The first gap of the optical superlattice 1.5 cos 6x + 2 cos 8x

An atom on the infinite line has H = −d²/dx² + V with V = 1.5 cos 6x + 2 cos 8x, of period π, in recoil units. Bound the gap between bands 1 and 2.

Bounds are rounded outwards (lower ones down, upper ones up). Percentages, and bounds on the gap for this V, come from the printed numbers.

V is even, so by Floquet theory gap n lies between the levels aₙ and bₙ that grow out of cos nx and sin nx. Here they are a₁ and b₁, of antiperiod π. Subdividing the period proves V ≥ v = −3.19, against −3.5 from the amplitudes alone.

a₁ is the lowest level among cos x, cos 3x, cos 5x, …, where
V cos x = 0.75 cos 5x + 1.75 cos 7x + cos 9x
V cos 3x = 0.75 cos 3x + cos 5x + 0.75 cos 9x + cos 11x
V cos 5x = 0.75 cos x + cos 3x + 0.75 cos 11x + cos 13x
V cos 7x = 1.75 cos x + 0.75 cos 13x + cos 15x
V cos 9x = cos x + 0.75 cos 3x + 0.75 cos 15x + cos 17x
Twice the mean of f(H − E)g, for f and g up to cos 9x, is the matrix

  [1 − E, 0, 0.75, 1.75, 1]
  [0, 9.75 − E, 1, 0, 0.75]
  [0.75, 1, 25 − E, 0, 0]
  [1.75, 0, 0, 49 − E, 0]
  [1, 0.75, 0, 0, 81 − E]

At E = 0.90032 its pivots in Gaussian elimination (exact in sign) are 0.0997, 8.85, 18.3, 7.92 and −0.00692. As one is negative, min–max gives a₁ < 0.90032. On the omitted waves H − E ≥ q² + v − E, where q ≥ 11 is the wave number. So the Schur complement is at least the matrix minus Σ uuᵀ/(q² + v − E), with u each wave's column of couplings. For the lower bound take E = 0.90028:

omitted | u | denominator
cos 11x | (0, 1, 0.75, 0, 0) | 121 − 3.19 − 0.90028 = 116.90972
cos 13x | (0, 0, 1, 0.75, 0) | 169 − 3.19 − 0.90028 = 164.90972
cos 15x | (0, 0, 0, 1, 0.75) | 225 − 3.19 − 0.90028 = 220.90972
cos 17x | (0, 0, 0, 0, 1) | 289 − 3.19 − 0.90028 = 284.90972

The entries that change are
(2, 2): 8.84972 − 1/116.90972 ≈ 8.841166
(2, 3): 1 − 0.75/116.90972 ≈ 0.993585
(3, 3): 24.09972 − 0.5625/116.90972 − 1/164.90972 ≈ 24.088845
(3, 4): 0 − 0.75/164.90972 ≈ −0.004548
(4, 4): 48.09972 − 0.5625/164.90972 − 1/220.90972 ≈ 48.091782
(4, 5): 0 − 0.75/220.90972 ≈ −0.003395
(5, 5): 80.09972 − 0.5625/220.90972 − 1/284.90972 ≈ 80.093664

The pivots become 0.0997, 8.84, 18.3, 7.93 and 0.0324. As none is negative, a₁ ≥ 0.90028.

b₁ is the lowest level among sin x, sin 3x, sin 5x, …, where
V sin x = −0.75 sin 5x − 0.25 sin 7x + sin 9x
V sin 3x = −0.75 sin 3x − sin 5x + 0.75 sin 9x + sin 11x
V sin 5x = −0.75 sin x − sin 3x + 0.75 sin 11x + sin 13x
V sin 7x = −0.25 sin x + 0.75 sin 13x + sin 15x
V sin 9x = sin x + 0.75 sin 3x + 0.75 sin 15x + sin 17x
Up to sin 9x the matrix is

  [1 − E, 0, −0.75, −0.25, 1]
  [0, 8.25 − E, −1, 0, 0.75]
  [−0.75, −1, 25 − E, 0, 0]
  [−0.25, 0, 0, 49 − E, 0]
  [1, 0.75, 0, 0, 81 − E]

At E = 0.96258 its pivots are 0.0374, 7.29, 8.87, 43.5 and −0.0231. As one is negative, b₁ < 0.96258. For the lower bound take E = 0.96256:

omitted | u | denominator
sin 11x | (0, 1, 0.75, 0, 0) | 121 − 3.19 − 0.96256 = 116.84744
sin 13x | (0, 0, 1, 0.75, 0) | 169 − 3.19 − 0.96256 = 164.84744
sin 15x | (0, 0, 0, 1, 0.75) | 225 − 3.19 − 0.96256 = 220.84744
sin 17x | (0, 0, 0, 0, 1) | 289 − 3.19 − 0.96256 = 284.84744

The entries that change are
(2, 2): 7.28744 − 1/116.84744 ≈ 7.278882
(2, 3): −1 − 0.75/116.84744 ≈ −1.006419
(3, 3): 24.03744 − 0.5625/116.84744 − 1/164.84744 ≈ 24.026560
(3, 4): 0 − 0.75/164.84744 ≈ −0.004550
(4, 4): 48.03744 − 0.5625/164.84744 − 1/220.84744 ≈ 48.029500
(4, 5): 0 − 0.75/220.84744 ≈ −0.003396
(5, 5): 80.03744 − 0.5625/220.84744 − 1/284.84744 ≈ 80.031382

The pivots become 0.0374, 7.28, 8.86, 43.5 and 0.00556. As none is negative, b₁ ≥ 0.96256.

So 0.06224 ≤ b₁ − a₁ ≤ 0.0623. With other numbers of waves in each sector:

waves | a₁ | b₁ | uncertainty/gap | time
1 | [0.89, 1.01] | [0.958, 1.001] | 262% | 2 ms
2 | [0.89, 1.01] | [0.958, 1.001] | 262% | 2 ms
3 | [0.895, 0.977] | [0.961, 0.977] | 157% | 3 ms
4 | [0.899, 0.913] | [0.962, 0.976] | 45% | 2 ms
5 | [0.900285, 0.900319] | [0.962560, 0.962577] | 0.082% | 2 ms
6 | [0.900285, 0.900316] | [0.9625610, 0.9625693] | 0.063% | 2 ms
7 | [0.900285, 0.900296] | [0.96256119, 0.96256185] | 0.019% | 2 ms
8 | [0.90028569, 0.90028624] | [0.96256119, 0.96256177] | 0.0018% | 5 ms
9 | [0.90028569, 0.90028571] | [0.96256120, 0.96256121] | 4.8×10⁻⁵% | 5 ms

The gap therefore lies in [0.06227549, 0.06227552].

A band's Wannier function is centred on x = 0 if its two edges have the same parity, and on π/2 otherwise (Kohn, Zak). Certified with up to 24 waves, and rounded outwards:

band | bottom | top | centre
1 | a₀ ≥ −0.063 | a₁ ≤ 0.901 | 0
2 | b₁ ≥ 0.962 | b₂ ≤ 3.898 | 0
3 | a₂ ≥ 3.907 | b₃ ≤ 8.174 | π/2

Changing one amplitude:

amplitude of cos 8x | a₁ − b₁
−2 | [0.0623, 0.0624]
0 | 0, as the period shortens
1 | [−0.0312, −0.0311]
2 | [−0.0623, −0.0622]
4 | [−0.125, −0.124]
6 | [−0.185, −0.184]